Li₃Be¹²⁺ as an irregular cluster: a lower bound from the local energy of a combination of Slater functions

An electron moves around these fixed nuclei, with positions (x, y, z) in bohr:
  1: charge 4 at (−0.02, 0.01, −0.18)
  2: charge 3 at (−0.33, −0.27, 0.15)
  3: charge 3 at (0.51, −0.09, 0.13)
  4: charge 3 at (−0.13, 0.35, 0.15)
E is the ground-state energy. In atomic units, without the constant repulsion between the nuclei, H = −∇²/2 + V, where V is the sum over the nuclei of −(charge)/(distance from the nucleus). Write Δ for ∇².
A variational calculation with many Gaussians gives E ≈ −25.49 (computed). The task is to prove a lower bound without a basis set.

Terms that are alike share a coefficient, and are written as sums:
  Σ is over all the nuclei
  Σ_A is over nucleus 1
  Σ_B is over nucleus 2
  Σ_C is over nucleus 3
  Σ_D is over nucleus 4
  Σ_K is over the pair (1, 4), 0.49 apart
  Σ_L is over the pair (1, 2), 0.53 apart
  Σ_M is over the pair (1, 3), 0.62 apart
  Σ_N is over the pair (2, 4), 0.65 apart
  Σ_O is over the pair (3, 4), 0.78 apart
  Σ_P is over the pair (2, 3), 0.86 apart
  Σ_T is over the triple (1, 2, 4)
  Σ_U is over the triple (1, 3, 4)
Inside a sum, a, b and d are the electron's distances from the first, second and third nucleus. So |∇a| = 1 and Δa = 2/a, and c = ∇a·∇b is the cosine of the angle between the directions to the two nuclei. Also r² = x² + y² + z².

For a positive function P, which may have cusps but no kink across a surface, the local energy of φ = P is
  W = Hφ/φ = V − ΔP/(2P).
For any state ψ, integration by parts gives ⟨ψ|H − W|ψ⟩ = ∫|∇ψ − ψ∇φ/φ|²/2 ≥ 0, so E ≥ inf W (Barta's inequality). If P is a linear combination of fixed functions, W ≥ a given bound is one linear constraint on the coefficients for each point, so the best bound comes from linear programs, and needs no integrals. Only a few constraints are active. Adding a multiple of f to P changes W at the rate ((V − W)f − Δf/2)/P. The sum of these rates, weighted by the active constraints' Lagrange multipliers, is the rate at which the best bound starts to change, so it gives the coefficient's sign. The exception is an f that outgrows P far away, as a negative coefficient would then make P negative. Limits are for ε → 0⁺. Where W diverges, the constraint is that its leading coefficient is not negative, and the rates are those of that coefficient. The rates use the printed coefficients. Multipliers and optimized values are only computed. The multipliers add up to 1, apart from those where W diverges, and negligible ones are left out. “Proved” means that P > 0 and W ≥ the bound were verified for all configurations by interval arithmetic on boxes, with 1/r as a coordinate far away, and with each pole bounded through its coefficient. Proved bounds are rounded down, and the gaps and their percentages come from the bounds and E as printed.

Far away, W tends to −k²/2 if P falls off as exp(−kr), so the bound can only approach E if k ≤ √(−2E) ≈ 7.14. Start with equal orbitals on all the nuclei, P = Σ(exp(−6.5a)). At a nucleus, W has a pole with coefficient 6.5/P minus the charge. For one nucleus of each kind:
  nucleus 1: P ≈ 1.091, coefficient 1.958
  nucleus 2: P ≈ 1.050, coefficient 3.190
  nucleus 3: P ≈ 1.028, coefficient 3.323
  nucleus 4: P ≈ 1.063, coefficient 3.115
No pole is negative, and E ≥ −37.1 is proved, which leaves a gap of 12 to the computed E. W is lowest at (−0.08, 0, 0.09), 0.28 from nucleus 1, which is constraint (1).

Each new term comes from a scan of simple ones, with exponents and constants sized from the variational calculation. Every candidate in turn is added, with all the coefficients roughly optimized, and is set aside if that fails or makes them very large. One of the rest is picked by how close its bound comes to the computed E, with a penalty for a long formula. The other candidates shown are sampled afterwards, favouring those that gain, but leaving out any that beat it or nearly tie. Pairs of the candidates shown are tried too, though some may be skipped. A pair is kept only if it looks clearly better than those tried that include the term picked and have no tiny coefficient. The search also tries dropping a term that it added earlier. These tries are reported only when they are adopted.

Round 1. About 210 candidates are tried for a term βf, including these:
  f = Σ_P(exp(−6.5b)/(1 + a)), Δf = Σ_P((−13/(b(1 + a)) + 42.25/(1 + a) − 2/(a(1 + a)²) + 13c/(1 + a)² + 2/(1 + a)³) exp(−6.5b)).
  f = Σ_U(exp(−2.2a − 2.2b − 2.2d)).
  f = exp(−6.5√(0.1 + r²)), Δf = (42.25r²/(0.1 + r²) + 6.5r²/((0.1 + r²)√(0.1 + r²)) − 19.5/√(0.1 + r²)) exp(−6.5√(0.1 + r²)).
  f = Σ_A(a³ exp(−6.5a)), Δf = Σ_A((12a − 52a² + 42.25a³) exp(−6.5a)). It outgrows P far away, so β ≥ 0.
  f = Σ_T((a + b + d) exp(−2.2a − 2.2b − 2.2d)).
  f = exp(−6.5√(0.3 + r²)), Δf = (42.25r²/(0.3 + r²) + 6.5r²/((0.3 + r²)√(0.3 + r²)) − 19.5/√(0.3 + r²)) exp(−6.5√(0.3 + r²)).
With all the coefficients optimized again:
  f | rate at (1) | best β | bound
  Σ_P(exp(−6.5b)/(1 + a)) | −0.20 | −0.65 | −36.9
  Σ_U(exp(−2.2a − 2.2b − 2.2d)) | 2.3 | 11 | −33.9
  exp(−6.5√(0.1 + r²)) | 7.8 | 4.6 | −30.1
  Σ_A(a³ exp(−6.5a)) | −0.041 | no gain (meaning under about 1% of what is left to gain)
  Σ_T((a + b + d) exp(−2.2a − 2.2b − 2.2d)) | 3.5 | 4.0 | −32.6
  exp(−6.5√(0.3 + r²)) | 1.2 | 13 | −31.5
Keep exp(−6.5√(0.1 + r²)), so that P = Σ(exp(−6.5a)) + β exp(−6.5√(0.1 + r²)).
With β = 4.5, E ≥ −30.1 is proved, which leaves a gap of 4.6.

Round 2. About 200 candidates are tried for a term γf, including these:
  f = y exp(−6.5√(0.1 + r²))/(0.1 + r²), Δf = (−32.5y/((0.1 + r²)√(0.1 + r²)) − 10y/(0.1 + r²)² + 42.25r²y/(0.1 + r²)² + 32.5r²y/((0.1 + r²)²√(0.1 + r²)) + 8r²y/(0.1 + r²)³) exp(−6.5√(0.1 + r²)).
  f = Σ_T(exp(−2.2a − 2.2b − 2.2d)).
  f = x exp(−6.5√(0.3 + r²))/(0.3 + r²), Δf = (−32.5x/((0.3 + r²)√(0.3 + r²)) − 10x/(0.3 + r²)² + 42.25r²x/(0.3 + r²)² + 32.5r²x/((0.3 + r²)²√(0.3 + r²)) + 8r²x/(0.3 + r²)³) exp(−6.5√(0.3 + r²)).
  f = y exp(−6.5√(0.3 + r²))/(0.3 + r²), Δf = (−32.5y/((0.3 + r²)√(0.3 + r²)) − 10y/(0.3 + r²)² + 42.25r²y/(0.3 + r²)² + 32.5r²y/((0.3 + r²)²√(0.3 + r²)) + 8r²y/(0.3 + r²)³) exp(−6.5√(0.3 + r²)).
With all the coefficients optimized again:
  f | best γ | bound
  y exp(−6.5√(0.1 + r²))/(0.1 + r²) | 0.32 | −30.0
  Σ_T(exp(−2.2a − 2.2b − 2.2d)) | 1.2 | −29.0
  x exp(−6.5√(0.3 + r²))/(0.3 + r²) | −1.9 | −29.5
  y exp(−6.5√(0.3 + r²))/(0.3 + r²) | 1.8 | −30.0
Keep Σ_T(exp(−2.2a − 2.2b − 2.2d)), so that P = Σ(exp(−6.5a)) + β exp(−6.5√(0.1 + r²)) + γ Σ_T(exp(−2.2a − 2.2b − 2.2d)).
With γ = 1.2 and β = 3.7, E ≥ −29.1 is proved, which leaves a gap of 3.6.
At the optimum, the active constraints are:
  (1) (0.33, 0.26, 0.12), 0.39 from nucleus 3: multiplier 0.57
  (2) (−0.09, 0.27, −0.14), 0.27 from nucleus 1: multiplier 0.29
  (3) (−0.03, 0.03, −0.12), 0.064 from nucleus 1: multiplier 0.14

Round 3. So far k = 6.5. Try other values in P = Σ(exp(−ka)) + β exp(−k√(0.1 + r²)) + γ Σ_T(exp(−ka/3 − kb/3 − kd/3)), with k/3 rounded up to two digits, optimizing the coefficients for each:
  k = 5.1: −32.9
  k = 5.7: −30.4
  k = 6.2: −29.1
  k = 6.5: −29.0
  k = 6.7: −29.3
  k = 7.1: −30.5
So k stays at 6.5.

Round 4. About 200 candidates are tried for a term δf, including these:
  f = Σ_K(exp(−5.2a − 1.3b)), Δf = Σ_K((−10.4/a − 2.6/b + 1.69(17 + 8c)) exp(−5.2a − 1.3b)).
  f = Σ_U(exp(−2.2a − 2.2b − 2.2d)).
  f = Σ_M(exp(−10a − 10b)), Δf = Σ_M((−20/a − 20/b + 200 + 200c) exp(−10a − 10b)).
  f = Σ_M(exp(−5.2a − 1.3b)), Δf = Σ_M((−10.4/a − 2.6/b + 1.69(17 + 8c)) exp(−5.2a − 1.3b)).
With all the coefficients optimized again:
  f | rates at (1), (2), (3) | weighted sum | best δ | bound
  Σ_K(exp(−5.2a − 1.3b)) | −0.17, 2.1, 7.5 | 1.6 | 0.64 | −28.70
  Σ_U(exp(−2.2a − 2.2b − 2.2d)) | 1.8, 0.48, −0.68 | 1.1 | 1.4 | −28.47
  Σ_M(exp(−10a − 10b)) | −0.022, −0.0068, 0.037 | −0.0093 | no gain
  Σ_M(exp(−5.2a − 1.3b)) | 0.27, −0.26, 4.7 | 0.74 | 2.3 | −28.51
Keep Σ_U(exp(−2.2a − 2.2b − 2.2d)), so that P = Σ(exp(−6.5a)) + β exp(−6.5√(0.1 + r²)) + γ Σ_T(exp(−2.2a − 2.2b − 2.2d)) + δ Σ_U(exp(−2.2a − 2.2b − 2.2d)).
With δ = 1.5, γ = 2.6 and β = 2.5, E ≥ −28.5 is proved, which leaves a gap of 3.0.
At the optimum, the active constraints are:
  (1) (−0.18, −0.25, −0.19), 0.31 from nucleus 1: multiplier 0.53
  (2) (0.31, −0.17, −0.18), 0.38 from nuclei 1 and 3: multiplier 0.33
  (3) (−0.02, 0, −0.12), 0.061 from nucleus 1: multiplier 0.14

Round 5. About 200 candidates are tried for a term ηf, including these:
  f = Σ_A(exp(−6.5a)/(1 + a)), Δf = Σ_A((−13/(a(1 + a)) + 42.25/(1 + a) − 2/(a(1 + a)²) + 13/(1 + a)² + 2/(1 + a)³) exp(−6.5a)).
  f = Σ_P((b² − a²) exp(−10b)), Δf = Σ_P((20a²/b − 60b − 100a² + 40ac + 100b²) exp(−10b)).
  f = Σ_B(a² exp(−6.5a)), Δf = Σ_B((6 − 39a + 42.25a²) exp(−6.5a)). It outgrows P far away, so η ≥ 0.
  f = Σ_A(exp(−6.5a)), Δf = Σ_A((42.25 − 13/a) exp(−6.5a)).
  f = Σ_M(exp(−3.25a − 6.5b)), Δf = Σ_M((−6.5/a − 13/b + 10.5625(5 + 4c)) exp(−3.25a − 6.5b)).
With all the coefficients optimized again:
  f | rates at (1), (2), (3) | weighted sum | best η | bound
  Σ_A(exp(−6.5a)/(1 + a)) | −0.78, −0.89, 17 | 1.7 | 1.2 | −27.97
  Σ_P((b² − a²) exp(−10b)) | −0.0018, 1.1, 0.0083 | 0.36 | 0.62 | −28.39
  Σ_B(a² exp(−6.5a)) | 0.21, 0.023, −0.33 | 0.073 | no gain
  Σ_A(exp(−6.5a)) | −0.20, −0.46, 14 | 1.7 | 1.1 | −27.90
  Σ_M(exp(−3.25a − 6.5b)) | −0.10, 0.60, −0.092 | 0.13 | no gain
Keep Σ_A(exp(−6.5a)), so that P = Σ(exp(−6.5a)) + β exp(−6.5√(0.1 + r²)) + γ Σ_T(exp(−2.2a − 2.2b − 2.2d)) + δ Σ_U(exp(−2.2a − 2.2b − 2.2d)) + η Σ_A(exp(−6.5a)).
With η = 1, δ = 3, γ = 5 and β = 6, E ≥ −28 is proved, which leaves a gap of 2.5.

Round 6. About 200 candidates are tried for a term ζf, including these:
  f = Σ_D(exp(−6.5a)/(1 + a)), Δf = Σ_D((−13/(a(1 + a)) + 42.25/(1 + a) − 2/(a(1 + a)²) + 13/(1 + a)² + 2/(1 + a)³) exp(−6.5a)).
  f = Σ_K(a exp(−6.5b)), Δf = Σ_K((2/a − 13a/b + 42.25a − 13c) exp(−6.5b)). It outgrows P far away, so ζ ≥ 0.
  f = Σ_M((a − b) exp(−6.5a)), Δf = Σ_M((2/a − 2/b − 26 + 13b/a + 42.25a − 42.25b + 13c) exp(−6.5a)).
  f = Σ_C(a² exp(−6.5a)), Δf = Σ_C((6 − 39a + 42.25a²) exp(−6.5a)). It outgrows P far away, so ζ ≥ 0.
  f = Σ_D(exp(−6.5a)/(0.3 + a)), Δf = Σ_D((−13/(a(0.3 + a)) + 42.25/(0.3 + a) − 2/(a(0.3 + a)²) + 13/(0.3 + a)² + 2/(0.3 + a)³) exp(−6.5a)).
  f = exp(−6.5√(0.3 + r²)).
  f = Σ_O(exp(−5a − 5b)), Δf = Σ_O((−10/a − 10/b + 50 + 50c) exp(−5a − 5b)).
With all the coefficients optimized again:
  f | best ζ | bound
  Σ_D(exp(−6.5a)/(1 + a)) | −0.43 | −27.86
  Σ_K(a exp(−6.5b)) | no gain
  Σ_M((a − b) exp(−6.5a)) | no gain
  Σ_C(a² exp(−6.5a)) | 3.3 | −27.79
  Σ_D(exp(−6.5a)/(0.3 + a)) | no gain
  exp(−6.5√(0.3 + r²)) | 24 | −27.20
  Σ_O(exp(−5a − 5b)) | −2.9 | −27.82
Keep exp(−6.5√(0.3 + r²)), so that P = Σ(exp(−6.5a)) + β exp(−6.5√(0.1 + r²)) + γ Σ_T(exp(−2.2a − 2.2b − 2.2d)) + δ Σ_U(exp(−2.2a − 2.2b − 2.2d)) + η Σ_A(exp(−6.5a)) + ζ exp(−6.5√(0.3 + r²)).
With ζ = 24, η = 2, δ = 4.4, γ = 8 and β = 0.2, E ≥ −27.24 is proved, which leaves a gap of 1.8.
At the optimum, the active constraints are:
  (1) (−0.2064, −0.3112, −0.0194), 0.21 from nucleus 2: multiplier 0.66
  (2) (0.02, −0.11, −0.12), 0.14 from nucleus 1: multiplier 0.34

Round 7. The term exp(−6.5√(0.1 + r²)) now adds little, as the others alone can reach −27.20.
Drop it, so that P = Σ(exp(−6.5a)) + γ Σ_T(exp(−2.2a − 2.2b − 2.2d)) + δ Σ_U(exp(−2.2a − 2.2b − 2.2d)) + η Σ_A(exp(−6.5a)) + ζ exp(−6.5√(0.3 + r²)).
With ζ = 26, η = 2, δ = 4 and γ = 7.3, E ≥ −27.22 is proved, which leaves a gap of 1.7.
At the optimum, the active constraints are:
  (1) (−0.2055, −0.3129, −0.0151), 0.21 from nucleus 2: multiplier 0.63
  (2) (0.03, −0.11, −0.12), 0.14 from nucleus 1: multiplier 0.37

Round 8. About 200 candidates are tried for a term βf, including these:
  f = Σ_N(exp(−3.25a − 6.5b)), Δf = Σ_N((−6.5/a − 13/b + 10.5625(5 + 4c)) exp(−3.25a − 6.5b)).
  f = Σ_D(a exp(−6.5a)), Δf = Σ_D((2/a − 26 + 42.25a) exp(−6.5a)). It outgrows P far away, so β ≥ 0.
  f = z exp(−6.5√(0.1 + r²))/(0.1 + r²), Δf = (−32.5z/((0.1 + r²)√(0.1 + r²)) − 10z/(0.1 + r²)² + 42.25r²z/(0.1 + r²)² + 32.5r²z/((0.1 + r²)²√(0.1 + r²)) + 8r²z/(0.1 + r²)³) exp(−6.5√(0.1 + r²)).
  f = Σ_L(ab exp(−10a − 10b)), Δf = Σ_L((2a/b + 2b/a − 20a(2 + c) − 20b(2 + c) + 2c + 200ab(1 + c)) exp(−10a − 10b)).
One more from the sample is left out, because its weighted sum of rates is unreliable.
With all the coefficients optimized again:
  f | rates at (1), (2) | weighted sum | best β | bound
  Σ_N(exp(−3.25a − 6.5b)) | −0.059, −0.063 | −0.060 | −1.4 | −27.12
  Σ_D(a exp(−6.5a)) | −0.057, −0.10 | −0.073 | no gain
  z exp(−6.5√(0.1 + r²))/(0.1 + r²) | −0.015, −1.6 | −0.60 | −0.66 | −26.92
  Σ_L(ab exp(−10a − 10b)) | 0.0037, 0.00083 | 0.0026 | 170 | −27.05
Keep z exp(−6.5√(0.1 + r²))/(0.1 + r²), so that P = Σ(exp(−6.5a)) + γ Σ_T(exp(−2.2a − 2.2b − 2.2d)) + δ Σ_U(exp(−2.2a − 2.2b − 2.2d)) + η Σ_A(exp(−6.5a)) + ζ exp(−6.5√(0.3 + r²)) + βz exp(−6.5√(0.1 + r²))/(0.1 + r²).
With β = −0.6, ζ = 23, η = 1.2, δ = 3 and γ = 5.7, E ≥ −26.95 is proved, which leaves a gap of 1.5.

In all, P = Σ(exp(−6.5a)) + 5.7 Σ_T(exp(−2.2a − 2.2b − 2.2d)) + 3 Σ_U(exp(−2.2a − 2.2b − 2.2d)) + 1.2 Σ_A(exp(−6.5a)) + 23 exp(−6.5√(0.3 + r²)) − 0.6z exp(−6.5√(0.1 + r²))/(0.1 + r²)
gives E ≥ −26.95. The gap is 5.7% of the binding energy, −E.